Ground-state bootstrap of a Kerr oscillator with one- and two-photon driving

A bosonic mode a has, with no cut-off on the number of quanta,
  H = 0.25a†³a³ − 0.5a†²a² + a†a − (a† + a) + 2(a†² + a²) + 0.1(a†³a + a†a³).
Bound its lowest eigenvalue E₀ on both sides.

Bounds, including derived ones, are rounded outwards (lower ones down, upper ones up). Widths and growth factors come from the printed numbers, and keep two significant digits.

Means are taken in a ground state, averaged over complex conjugation, so they are real. The equation of motion is
  [a, H] = 0.75a†²a³ + 0.3a†²a − a†a² + 0.1a³ + 4a† + a − 1
For y(m, n) = ⟨a†ᵐaⁿ⟩, stationarity is the recursion
  0.75(m − n) y(m + 2, n + 2) + 0.1(m − 3n) y(m + 2, n) + 0.25(m − n)(3m + 3n − 7) y(m + 1, n + 1) + 0.1(3m − n) y(m, n + 2) − 0.1n(3n + 37) y(m + 1, n − 1) + 0.25(m − n)(m² + mn + n² − 5m − 5n + 8) y(m, n) + 0.1m(3m + 37) y(m − 1, n + 1) + n y(m, n − 1) − m y(m − 1, n) − 0.1n(n − 1)(n + 18) y(m, n − 2) + 0.1m(m − 1)(m + 18) y(m − 2, n) = 0
Some of its first cases, as ⟨[O, H]⟩ = 0, are
  O = a: 0.75⟨a†²a³⟩ + 0.1⟨a³⟩ − 0.7⟨a†a²⟩ + 5⟨a⟩ − 1 = 0
  O = a²: 1.5⟨a†²a⁴⟩ + 0.2⟨a⁴⟩ − 0.5⟨a†a³⟩ + 0.6⟨a†²a²⟩ + ⟨a²⟩ + 8.6⟨a†a⟩ − 2⟨a⟩ + 4 = 0
  O = a†a²: 0.75⟨a†³a⁴⟩ − 0.1⟨a†a⁴⟩ + ⟨a†²a³⟩ − 4⟨a³⟩ + 8.6⟨a†a²⟩ + ⟨a²⟩ − 2⟨a†a⟩ + 4⟨a⟩ = 0
  O = a³: 2.25⟨a†²a⁵⟩ + 0.3⟨a⁵⟩ + 1.5⟨a†a⁴⟩ + 0.9⟨a†²a³⟩ + 1.5⟨a³⟩ + 13.8⟨a†a²⟩ − 3⟨a²⟩ + 12.6⟨a⟩ = 0
No operator lowers the ground energy, so ⟨O†[H, O]⟩ ≥ 0:
  O = a: −0.75⟨a†³a³⟩ − 0.4⟨a†a³⟩ + ⟨a†²a²⟩ − 4⟨a²⟩ − ⟨a†a⟩ + ⟨a⟩ ≥ 0
  O = a†: 0.75⟨a†³a³⟩ + 0.4⟨a†a³⟩ + 1.25⟨a†²a²⟩ + 4.6⟨a²⟩ − ⟨a†a⟩ − ⟨a⟩ + 1 ≥ 0
  O = a†a: −0.4⟨a†a³⟩ − 8⟨a²⟩ + ⟨a⟩ ≥ 0
  O = a²: −1.5⟨a†⁴a⁴⟩ − 0.8⟨a†²a⁴⟩ + 0.5⟨a†³a³⟩ − 8.6⟨a†a³⟩ − ⟨a†²a²⟩ + 2⟨a†a²⟩ − 4⟨a²⟩ ≥ 0
  O = a†²: 1.5⟨a†⁴a⁴⟩ + 0.8⟨a†²a⁴⟩ + 11.5⟨a†³a³⟩ + 12.6⟨a†a³⟩ + 16⟨a†²a²⟩ − 2⟨a†a²⟩ + 24.8⟨a²⟩ + ⟨a†a⟩ − 4⟨a⟩ + 2 ≥ 0

For a short certificate, H equals −9.7 + v†Gv, where the positive pivots of G's Gaussian elimination show that it is a sum of squares:
  v = (a†a², a†²a, a², a†a, a, a†, 1), G = [0.19747, 0, 0.02004, −0.02058, −0.3005, 0.3781, 0.0514; 0, 0.05253, 0, 0.00054, −0.1408, −0.3181, 0.0344; 0.02004, 0, 0.25381, −0.1373, −0.1247, 0, 1.329; −0.02058, 0.00054, −0.1373, 0.0758, 0.0805, −0.0221, −0.7194; −0.3005, −0.1408, −0.1247, 0.0805, 0.87234, 0.2929, −0.6661; 0.3781, −0.3181, 0, −0.0221, 0.2929, 2.658, −0.3118; 0.0514, 0.0344, 1.329, −0.7194, −0.6661, −0.3118, 7.042], pivots ≈ 0.20, 0.053, 0.25, 0.0010, 0.0024, 0.0012, 0.034
So E₀ ≥ −9.7.

By themselves, squares O†O with O above degree 3 add nothing, since their leading terms can't cancel. They count in the rows that impose both ⟨O†O⟩ ≥ 0 and ⟨O†[H, O]⟩ ≥ 0. The table has the least and greatest ⟨H⟩ that the constraints allow, for all O up to a degree, from exactly checked semidefinite duals. The width between them is relative to 0.647, the best upper bound's gain over the best coherent state, whose energy is about −8.690.

constraints | free moments | lower | upper | width | seconds
squares only | 15 | −9.429 | none | — | 0.02
both, degree 3 | 17 | −9.428 | −7.526 | 2.9 | 0.06
both, degree 4 | 22 | −9.356 | −9.214 | 0.22 | 0.1
both, degree 5 | 27 | −9.336782763 | −9.324 | 0.020 | 0.2
both, degree 6 | 32 | −9.336782747 | −9.3322 | 0.0071 | 0.6
both, degree 7 | 37 | −9.336782747 | −9.336782726 | 3.2×10⁻⁸ | 1

A trial state with 70 oscillator states gives E₀ ≤ −9.336782746. With constraints left out at degree 5, each bound's distance from the opposite end of the best interval, [−9.336782747, −9.336782746], grows by the factor in brackets:

restriction | lower | upper
O above degree 3 only annihilates | −9.372 (×2.1×10⁶) | −8.655 (×53)
O above degree 3 has at most one creation operator | −9.3466 (×5.8×10⁵) | −9.231 (×8.3)
⟨O†[H, O]⟩ ≥ 0 only to degree 4, stationarity kept | −9.336801 (×1100) | −9.311 (×2.0)
⟨O†O⟩ only to degree 4 | −9.3410 (×2.5×10⁵) | −9.314 (×1.8)

With ⟨H⟩ at most the trial state's energy, the constraints bound other means, beside uncertified values.

mean of | certified at degree 5 | an optimum with squares only
a†a | [3.54568, 3.54570] | 3.56
a†²a² | [11.36698, 11.36700] | 11.45
a† + a | [0.24670, 0.24672] | 0.25
a†² + a² | [−6.49760, −6.49759] | −6.50

The best coherent state, rounded to a = 0.1 + 1.8i, gives E₀ ≤ −8.668. The ratio ⟨a†²a²⟩/⟨a†a⟩² is in [0.9041, 0.9042], so the number distribution is narrower than Poisson's.